The best order of 6 unequal ions in a linear harmonic trap

6 classical particles move on the x axis: 4 of kind A (charge q = 1, trap energy 0.5x² − 0.5x) and 2 of kind B (charge q = 4, trap energy 2x² − 0.4x). A pair at distance r adds qq′/r. Find the order in the ground state, and enclose its energy E₀.

Bounds, including the cost of other orders, are rounded outwards (lower ones down, upper ones up), and the closest rival's energy down and its slack up. Percentages come from the printed bounds.

In a fixed order each pair energy is convex in x′ − x, so it lies above its tangent at trial positions, a constant force qq′/r². The particles then decouple. With G the net force on one from the others and the linear term, minimizing kx²/2 − Gx, where k = q, gives E ≥ E_trial − Σ (kx − G)²/(2k) for that whole order. Take BBAAAA at −1.61, 0.09, 1.19, 1.85, 2.53, 3.32. For each later particle, a row gives the distance, the pair energy and the force on that particle.
B₁ | 1.7, 9.411765, 5.536 | 2.8, 1.428571, 0.51 | 3.46, 1.156069, 0.334 | 4.14, 0.966184, 0.233 | 4.93, 0.811359, 0.165
B₂ | 1.1, 3.636364, 3.306 | 1.76, 2.272727, 1.291 | 2.44, 1.639344, 0.672 | 3.23, 1.23839, 0.383
A₃ | 0.66, 1.515152, 2.296 | 1.34, 0.746269, 0.557 | 2.13, 0.469484, 0.22
A₄ | 0.68, 1.470588, 2.163 | 1.47, 0.680272, 0.463
A₅ | 0.79, 1.265823, 1.602
particle | G | kx | slack
B₁ | −6.378 | −6.44 | 0.00048
B₂ | 0.284 | 0.36 | 0.00072
A₃ | 1.243 | 1.19 | 0.0014
A₄ | 1.795 | 1.85 | 0.0015
A₅ | 2.523 | 2.53 | 2.5×10⁻⁵
A₆ | 3.333 | 3.32 | 8.5×10⁻⁵
The rows' pair energies sum to 13.773948 + 8.786825 + 2.730905 + 2.15086 + 1.265823, and the trap adds 12.494350. The minimum for BBAAAA is therefore in [41.1985, 41.2028].

trial for BBAAAA | lower | upper | gap/E₀
equal spacing 1 from −1.3, matched to the equilibrium | 1 | 46 | 109%
equilibrium rounded to 0.1 | 40.83 | 41.23 | 0.97%
equilibrium rounded to 0.01 | 41.1985 | 41.2028 | 0.010%
equilibrium rounded to 0.001 | 41.202288 | 41.202347 | 0.00014%

The closest rival, BABAAA, taken at −1.64, −0.47, 0.59, 1.73, 2.45, 3.26, has the unbalanced forces 0.063, −0.064, 0.022, 0.05, −0.033, −0.009, so it can't go below its energy less its slack, 41.780 − 0.005 = 41.775. Certifying all 15 orders at their equilibria, in interval arithmetic, took 0.02 s.
rank | order | spacings | E, at least
1 | BBAAAA | 1.69, 1.10, 0.66, 0.68, 0.79 | 41.202341
2 | BABAAA | 1.16, 1.06, 1.14, 0.71, 0.81 | 41.780
3 | ABBAAA | 1.32, 1.63, 1.16, 0.72, 0.81 | 41.871
4 | ABABAA | 1.31, 1.11, 1.05, 1.24, 0.85 | 42.68
5 | BAABAA | 1.12, 0.63, 1.01, 1.23, 0.85 | 42.75
6 | AABBAA | 0.80, 1.13, 1.60, 1.26, 0.86 | 43.11
7 | ABAABA | 1.30, 1.07, 0.62, 1.01, 1.43 | 43.96
8 | BAAABA | 1.10, 0.60, 0.59, 0.99, 1.42 | 44.09
9 | AABABA | 0.80, 1.12, 1.09, 1.06, 1.44 | 44.23
10 | AAABBA | 0.77, 0.67, 1.04, 1.60, 1.46 | 44.90
11 | ABAAAB | 1.30, 1.05, 0.59, 0.59, 1.01 | 45.71
12 | BAAAAB | 1.09, 0.59, 0.56, 0.58, 1.00 | 45.88
13 | AABAAB | 0.80, 1.12, 1.05, 0.62, 1.04 | 45.92
14 | AAABAB | 0.77, 0.67, 1.03, 1.08, 1.08 | 46.43
15 | AAAABB | 0.76, 0.64, 0.61, 0.98, 1.63 | 47.31
The first equilibrium's energy is at most 41.202342. So 41.202341 ≤ E₀ ≤ 41.202342, and the ground state is BBAAAA. Any other order costs at least 0.57 more, about 1.4% of E₀.